Charge transfer with three strictly correlated electrons on 6 sites of a triangular lattice

A finite lattice model has three electrons, at most one per site. Along two unit vectors at 60°, the sites are A (0,0), B (1,0), C (7,0), D (6,1), E (7,1), F (5,2):

  A B           C
               D E
              F

The Coulomb pair energy 60/r is rounded to w = 60, 35, 30, 11, 11, 10, 10, 9, 9, 8 at squared distances r² = 1, 3, 4, 28, 31, 36, 39, 43, 49, 57. For 0 ≤ x ≤ 1 the mean occupations are ρ = A 0.2, B x, C 1 − x, D 0.6, E 0.7, F 0.5. A plan is a mixture of configurations (lists of occupied sites) with these means, and V(x) is the least mean repulsion of any plan.

The pair energies are
   B  C  D  E  F
A 60  9  9  8 10
B    10 11  9 11
C       60 60 30
D          60 60
E             35

Lower bounds. For a potential u on the sites, let c be the least of repulsion minus summed u over the 20 configurations. Averaging over a plan gives V(x) ≥ c + Σ u_i ρ_i(x), a line of slope u_B − u_C. Each u below is optimal at the stated x, and a configuration that attains c is in brackets.
1. At x = 0, u = (0, 3, 103, 127, 102, 72) has c = 78 − 230 = −152 (ACD) and Σuρ = 286.6 − 100x, so V ≥ 134.6 − 100x.
2. At x = 1, u = (4, 7, 0, 31, 4, 6) has c = 80 − 42 = 38 (ABD) and Σuρ = 25.2 + 7x, so V ≥ 63.2 + 7x.
3. Lines 1 and 2 cross at x ≈ 0.67, where u = (0, 3, 73, 102, 77, 77) has c = 77 − 179 = −102 (ADE) and Σuρ = 226.6 − 70x, so V ≥ 124.6 − 70x.
4. Lines 1 and 3 cross at x ≈ 0.33, where u = (0, 3, 78, 102, 77, 72) has c = 78 − 180 = −102 (ACD) and Σuρ = 229.1 − 75x, so V ≥ 127.1 − 75x.
5. Lines 2 and 3 cross at x ≈ 0.80, where u = (0, 3, 71, 102, 75, 77) has c = 77 − 177 = −100 (ADE) and Σuρ = 223.2 − 68x, so V ≥ 123.2 − 68x.

Upper bounds. At both ends, and wherever the highest line changes, a plan attains it:
x = 0: 0.4 CEF + 0.3 CDE + 0.2 ACD + 0.1 CDF costs 0.4·125 + 0.3·180 + 0.2·78 + 0.1·150 = 134.6.
Lines 1 and 4, x = 7.5/25 = 0.3: 0.4 CEF + 0.3 BDE + 0.2 ACD + 0.1 CDF costs 0.4·125 + 0.3·80 + 0.2·78 + 0.1·150 = 104.6.
Lines 4 and 3, x = 2.5/5 = 0.5: 0.3 BDE + 0.2 ADE + 0.2 BCF + 0.2 CEF + 0.1 CDF costs 0.3·80 + 0.2·77 + 0.2·51 + 0.2·125 + 0.1·150 = 89.6.
Lines 3 and 5, x = 1.4/2 = 0.7: 0.3 BDE + 0.2 ADE + 0.2 BCF + 0.2 BEF + 0.1 CDF costs 0.3·80 + 0.2·77 + 0.2·51 + 0.2·55 + 0.1·150 = 75.6.
Lines 5 and 2, x = 60/75 = 0.8: 0.3 BDE + 0.2 ADE + 0.2 BCF + 0.2 BEF + 0.1 BDF costs 0.3·80 + 0.2·77 + 0.2·51 + 0.2·55 + 0.1·82 = 68.8.
x = 1: 0.4 BEF + 0.3 BDE + 0.2 ABD + 0.1 BDF costs 0.4·55 + 0.3·80 + 0.2·80 + 0.1·82 = 70.2.
Mixing neighbouring plans attains it in between, so V is exact throughout. Its greatest sag below its end-to-end chord is 14.28, and relative to that the largest gap was 70% with 2 lines, 5.8% with 3 and 1.4% with 4.

At a kink two potentials are optimal, so their difference stops a combination of counts n from fluctuating:
x | slope | in every optimal plan
0.3 | −100 → −75 | n(ABF) = 1
0.5 | −75 → −70 | n(F) − n(C) = 0
0.7 | −70 → −68 | n(CE) = 1
0.8 | −68 → 7 | n(AB) = 1
For any bias b between −68 and 7, V(x) − bx is least at x = 0.8.